Bounds from concavity in the mass-imbalanced Hubbard model on the stub chain at n = 1

Spin-½ electrons move on an infinite one-dimensional lattice with sites A, B and C in each cell. Each cell's bonds, with the far end's cell offset in brackets, are of two types:
  α (backbone): A–B, B–A(1), with t↑ = 1, t↓ = 0.8
  β (stubs): A–C, with t↑ = 2, t↓ = 1.6
Coordination numbers are 3 for A, 2 for B, and 1 for C.

  H = Σ_bonds [−t↑ T↑_ij − t↓ T↓_ij] + Σ_sites (U/2) q_i²,

with T↑_ij = c†_i↑ c_j↑ + h.c., T↓_ij = c†_i↓ c_j↓ + h.c. and q_i = n_i − 1. Here U = 8. There is n = 1 electron per site, with any magnetization, and e is the ground-state energy per site. What do energy bounds at other values of U prove about w = ⟨∂H/∂U⟩ per site, in any ground state at U = 8?

Bounds on e and w are rounded outwards (lower ones down, upper ones up). Gaps come from the printed numbers.

Here w = (1/6)⟨q_i² on A⟩ + (1/6)⟨q_i² on B⟩ + (1/6)⟨q_i² on C⟩, averaged over equivalent terms. The ground state at U = 8 is a trial state at any other U, so e(U) ≤ e(8) + (U − 8)w. A lower bound at a larger U therefore limits w from below, and one at a smaller U from above.

Lower bounds come from Anderson's argument. In a symmetry-averaged state equivalent terms have equal means, so one cell of H − μ Σ q_i has the same mean as any cluster operator h with the same total coefficient for each type of term. That mean is at least the lowest level of h over all particle numbers. The coefficients are optimized on the sites B0 A1 B1 C1, and then on B0 A1 B1 C1 A2 B2 C2, there with T_ij and S_i·S_j allowed on further pairs (T_ij = Σ_σ (c†_iσ c_jσ + h.c.) and S_i the spin at i), in 3 s a point. Sites are named by position, so B1 is site B of cell 1. Upper bounds are from matrix-product states of bond dimension up to 56. The gap between the two is given relative to the energy that the upper bound gains over uncorrelated sites, filled at random so as to minimize just the on-site terms. These have energy 0.

At U = 8, with sites numbered from 1 as listed, the coefficients on four sites, at μ = 0, round to
  h = −1.6(T↓_12 + T↓_23)/2 − 1.6 T↓_24 − 2(T↑_12 + T↑_23)/2 − 2 T↑_24 + 4 q_2² + 4(q_1² + q_3²)/2 + 4 q_4².
With 0, 1, 2, … electrons the lowest levels are about 12.00, 5.75, 1.91, −0.01, −1.734, −0.01, 1.91, 5.75, 12.00. The proved minimum gives e ≥ −1.7345/3 ≥ −0.5782.

At U = 16, the coefficients on four sites, at μ = 0, round to
  h = −1.6(T↓_12 + T↓_23)/2 − 1.6 T↓_24 − 2(T↑_12 + T↑_23)/2 − 2 T↑_24 + 8 q_2² + 8(q_1² + q_3²)/2 + 8 q_4².
The levels are about 24.00, 13.83, 6.81, 2.84, −0.959, 2.84, 6.81, 13.83, 24.00. The proved minimum gives e ≥ −0.9593/3 ≥ −0.3198.

The table's other lower bounds, including all those on 7 sites, come from separate certificates that are not shown. Unless stated otherwise, what follows uses the better lower bound in each row.
U | lower bound, 4 sites | lower bound, 7 sites | upper bound | gap
0 | −1.4697 | −1.4641 | – | –
2 | −1.1416 | −1.1083 | – | –
4 | −0.8905 | −0.8497 | −0.8477 | 0.24%
6 | −0.7083 | −0.6700 | – | –
8 | −0.5782 | −0.5450 | −0.5439 | 0.20%
12 | −0.4145 | −0.3901 | – | –
16 | −0.3198 | −0.3011 | −0.3007 | 0.13%
24 | −0.2178 | −0.2052 | – | –
32 | −0.1646 | −0.1552 | – | –

The chords from U = 8 are:
  to 0: w ≤ (−0.5439 + 1.4641)/8 ≤ 0.116
  to 2: w ≤ (−0.5439 + 1.1083)/6 ≤ 0.095
  to 4: w ≤ (−0.5439 + 0.8497)/4 ≤ 0.077
  to 6: w ≤ (−0.5439 + 0.6700)/2 ≤ 0.064
  to 12: w ≥ (−0.3901 + 0.5439)/4 ≥ 0.038
  to 16: w ≥ (−0.3011 + 0.5439)/8 ≥ 0.030
  to 24: w ≥ (−0.2052 + 0.5439)/16 ≥ 0.021
  to 32: w ≥ (−0.1552 + 0.5439)/24 ≥ 0.016
So 0.038 ≤ w ≤ 0.064, from U = 12 and 6. The trial state has 0.052 (uncertified). With four sites the range is 0.032 to 0.083.

At U = 4 the best chords go to 6 and 2: w ≥ (−0.6700 + 0.8477)/2 ≥ 0.088 and w ≤ (−0.8477 + 1.1083)/2 ≤ 0.131, against 0.107 in the trial state.
At U = 16 the best chords go to 24 and 12: w ≥ (−0.2052 + 0.3007)/8 ≥ 0.011 and w ≤ (−0.3007 + 0.3901)/4 ≤ 0.023, against 0.017 in the trial state.
Thus w falls by at least 0.065 from U = 4 to 16. Concavity also fills in the table: e(10) is at least the average of −0.5450 and −0.3901, so at least −0.4676, and at most −0.5439 + 2 × (0.064) ≤ −0.4159.